5 + 7 unequal charges on the sphere S² with the inverse-cube repulsion 1/r³

12 classical particles lie on the unit sphere in ℝ³: 5 of kind A with charge q = 1 and 7 of kind B with charge q = 4. A pair at chord distance r has the energy qq′ times 1/r³. Enclose the lowest total energy E₀.

Bounds are rounded outwards (lower ones down, upper ones up). Unless stated otherwise, gaps come from the printed bounds, and shares of the gap are rounded so that they add up.

With t = x·y = 1 − r²/2, two unit charges have f(t) = 1/(2 − 2t)^(3/2). The zonal polynomials of S² are P₁ = t, P₂ = (3t² − 1)/2, P₃ = (5t³ − 3t)/2, P₄ = (35t⁴ − 30t² + 3)/8, … By the addition theorem, Σ_ij z_i z_j P_k(t_ij) ≥ 0 for any weights z.

First take z = q. Then any h = Σ c_k P_k ≤ f with c₁, c₂, … ≥ 0 gives E₀ ≥ [1089c₀ − 117h(1)]/2, as Σq = 33 and Σq² = 117. That is the Delsarte–Yudin problem for M = 121/13 ≈ 9.308 equal particles. If their low multipoles vanished, a particle's partners would have Σ t^j = M⟨t^j⟩ − 1, with the uniform average ⟨t^j⟩, that is −1, 2.1026, −1, 0.8615, −1, … The best h of degree m touches f at the nodes t of their Gauss or Radau rule, with weights w, and proves 58.5 Σ w f. The table uses the unrounded t and w.
m | t (w) | f(t) | lower bound
1 | −0.120 (8.31) | 0.2981 | 144.8
2 | −1 (1.96), 0.151 (6.35) | 0.1250, 0.4519 | 182.1
3 | −0.682 (3.58), 0.305 (4.73) | 0.1621, 0.6099 | 202.6
4 | −1 (0.24), −0.639 (3.45), 0.313 (4.62) | 0.1250, 0.1685, 0.6211 | 203.5

A single h touches f at the same t for all pairs, whatever their charges. Instead give pairs of the kinds a and b their own h_ab = c_ab + Σ G_k[a, b] P_k ≤ f. If the matrices G_k are positive semidefinite, each multipole term T_k = ½ Σ_ij q_i q_j G_k[a_i, a_j] P_k(t_ij) is nonnegative, and E is a constant plus Σ_pairs qq′(f − h_ab) + Σ T_k. A certificate of degree 4, checked in interval arithmetic, is
h_AA = 0.90679 + 1.9795 P₁ + 2.0388 P₂ + 1.6019 P₃ + 0.7608 P₄
h_AB = 0.79693 + 1.3711 P₁ + 1.1406 P₂ + 0.6435 P₃ + 0.202 P₄
h_BB = 0.64569 + 0.9497 P₁ + 0.6382 P₂ + 0.2629 P₃ + 0.0537 P₄
The G_k pass an exact positivity test, with determinants 1.6×10⁻⁵, 0.00019, 0.0070, 5.1×10⁻⁵. The constant is qq′c_ab for each pair, less ½q² Σ_k G_k[a, a] for each particle:
E₀ ≥ 10 × 0.90679 + 140 × 0.79693 + 336 × 0.64569 − 2.5 × 6.381 − 56 × 1.9045 = 214.98544.

Semidefinite programs give the best certificates. The middle columns are the dual optimum's nearest shell with at least 0.05 partners, as t (partners), and are uncertified.
degree | A around A | A around B | B around B | lower bound | seconds
1 | 0.04 (4) | −0.052 (5) | −0.153 (6) | 145.5 | 0.08
2 | 0.378 (2.18) | 0.251 (4) | 0.099 (4.55) | 184.5 | 0.1
4 | 0.691 (1.35) | 0.501 (2.39) | 0.229 (3.56) | 215.04 | 0.2
5 | 0.703 (0.47) | 0.511 (2.65) | 0.227 (3.37) | 215.67 | 0.2
9 | 0.677 (0.31) | 0.51 (2.71) | 0.262 (2.93) | 216.60 | 0.5
16 | 0.678 (0.31) | 0.51 (2.71) | 0.262 (2.93) | 216.60 | 0.9

The best of 800 numerical descents (point group Cs) has its nearest pairs in these ranges (up to four in a row).
pairs | t (partners) | energy of all such pairs
A around A | 0.74 (0.8), 0.62 (0.4), −0.01 (0.8), −0.27 (0.8) | 8.474
A around B | 0.57 to 0.49 (2), 0.29 (0.29), −0.001 (0.29), −0.17 (0.29) | 81.596
B around B | 0.3 to 0.23 (3.14), −0.27 (0.29), −0.4 to −0.45 (0.86), −0.52 (0.29) | 128.325
So 216.60 ≤ E₀ ≤ 218.40. Relative to the upper bound, the gap is 6.8% with a single h of degree 4, and with matrices 33% at degree 1, 16% at 2, 1.5% at 4, 1.3% at 5, 0.82% at 9 and 0.82% at 16.

From unrounded values, the last gap comes from f − h on AB pairs (29%), T₁ (17%), T₇ (8%), T₄ (8%) and other terms, each no larger (38% in all). In the degree-16 certificate, the top eigenvectors of G₁, G₂, …, times the charges, weight a B 2.6, 2.11, 1.53, 0.86, 0.09, −0.81, −2.28 times as much as an A, against the charge ratio 4.